Ground state of 21 particles with the Yukawa repulsion exp(−2r)/r on a sphere under gravity

21 identical classical particles lie on the sphere ρ² + z² = 1, each with the energy U = 2(1 + z) (ρ is the distance from the z axis). Each of the 210 pairs adds v = exp(−2r)/r, with r the straight-line distance. Enclose the lowest energy E₀ over all configurations.

Bounds are rounded outwards (lower ones down, upper ones up). Gaps come from the printed bounds.

The tangent in r² at r = 1.45 gives v ≥ 0.11194 − 0.035195r² (rounded outwards). All points lie in a ball of squared radius 1, so Σ_pairs r² ≤ 441, while U ≥ 0, and E₀ ≥ 7.9.

The best of 600 numerical descents (point group C5v), with its particles grouped by place on the meridian, and with distances and energies from the unrounded positions:
particles | ρ | z | azimuths φ (°) | nearest r | ΣU | Σv within
5 | 0.937 | 0.348 | 0 72 144 216 288 | 0.792 | 13.480 | 0.580
5 | 0.985 | −0.174 | 36 108 180 252 324 | 0.661 | 8.261 | 0.489
5 | 0.875 | −0.484 | 0 72 144 216 288 | 0.629 | 5.160 | 0.729
5 | 0.572 | −0.82 | 36 108 180 252 324 | 0.6 | 1.798 | 2.458
1 | 0 | −1 | – | 0.6 | 0 | 0
Pairs between rows add 2.866 (1 with 2), 1.737 (1 with 3), 0.816 (1 with 4), 0.114 (1 with 5), 4.390 (2 with 3), 2.474 (2 with 4), 0.297 (2 with 5), 5.379 (3 with 4), 0.645 (3 with 5), 2.512 (4 with 5). The total, verified and rounded up, gives E₀ ≤ 54.19.

Let K(x, x′) = Σ_m K_m(s, s′) cos m(φ − φ′), s being the place on the meridian. If each K_m is a positive semidefinite form in a few functions of s, then Σ_ij K, with i = j included, is a sum of squares. Subtracting it and sharing the one-body terms among the pairs gives E₀ ≥ 210 min [v − 2K(x, x′) + W(x) + W(x′)] with W = [U − K(x, x)]/20. With functions adapted to the trial configuration above, a semidefinite program picks K at sampled positions, and the minimum is then bounded rigorously on small cells that cover all positions. Its dual, the relaxed optimum, is a pair distribution that no configuration need have. The table gives its (uncertified) particle count and mean z in zones cut midway between the rows above. Gaps are relative to 21a|v′(a)| = 21.4, with a = 0.629 the median nearest distance.
functions for m = 0, 1, … | relaxed optimum | lower bound | gap | seconds
5 2 1 1 | 3.78 at 0.32, 0.56 at ≈0, 2.02 at −0.52, 14.6 at −0.7, 0.04 at −0.99 | 42.1 | 56% | 5.5
6 3 3 2 1 | 4.77 at 0.27, 1.09 at 0.02, 9.44 at −0.48, 5.63 at −0.9, 0.07 at −0.97 | 49.21 | 23% | 5.3
8 6 5 4 3 2 1 | 4.98 at 0.31, 4.58 at −0.17, 4.91 at −0.49, 5.43 at −0.8, 1.1 at −0.99 | 53.40 | 3.7% | 6.0
11 9 7 6 6 5 4 3 2 1 | 6.01 at 0.29, 2.83 at −0.23, 5.73 at −0.42, 5.44 at −0.81, 0.99 at −0.99 | 54.01 | 0.84% | 9.7
13 12 11 10 9 8 7 6 5 4 3 2 1 | 5.83 at 0.3, 3.41 at −0.21, 5.55 at −0.44, 5.27 at −0.81, 0.94 at −0.99 | 54.05 | 0.65% | 19

A harmonic costs nothing on a thin ring where its own sum vanishes. On the trial's first row of 5, the unrounded angles give Σ_ij cos m(φ − φ′) = 0, 0, 0, 0, 25, 0, 0, 0, 0, 25, 0, 0 for m = 1 to 12. Of the best kernel's gap of 0.14 (with shares from unrounded values), 17% is the trial's Σ_ij K, led by m = 5 (10%) and m = 0 (6%). Passing from sampled positions to whole cells loses 34%, and the rest is pairs above the minimum.

The number n of particles with z > cos(19π/32) ≈ −0.29 is 10 in the trial and 8.09 in the best kernel's relaxed optimum. Adding up the table's zones by their means would give 9.24, but the cut runs through a zone. Once n is fixed, pairs with two, one or no particles there can have separate minima. For n = 10 a new kernel gives 45 × 0.25757 + 110 × 0.25746 + 55 × 0.25734 ≥ 54.06. One more kernel is made for n = 0 to 9 together and one for n = 11 to 21 together (50 s in all), and each n takes the best bound from any kernel, the earlier ones included:
n | E, at least
0 to 4 | 54.05
5 to 11 | 54.06
12 | 54.07
13 to 14 | 54.08
15 | 54.09
16 to 17 | 54.10
18 | 54.11
19 to 20 | 54.12
21 | 54.13
No value of n is ruled out. In all, 54.05 ≤ E₀ ≤ 54.19, a gap of 0.65% against the tangent's 216%.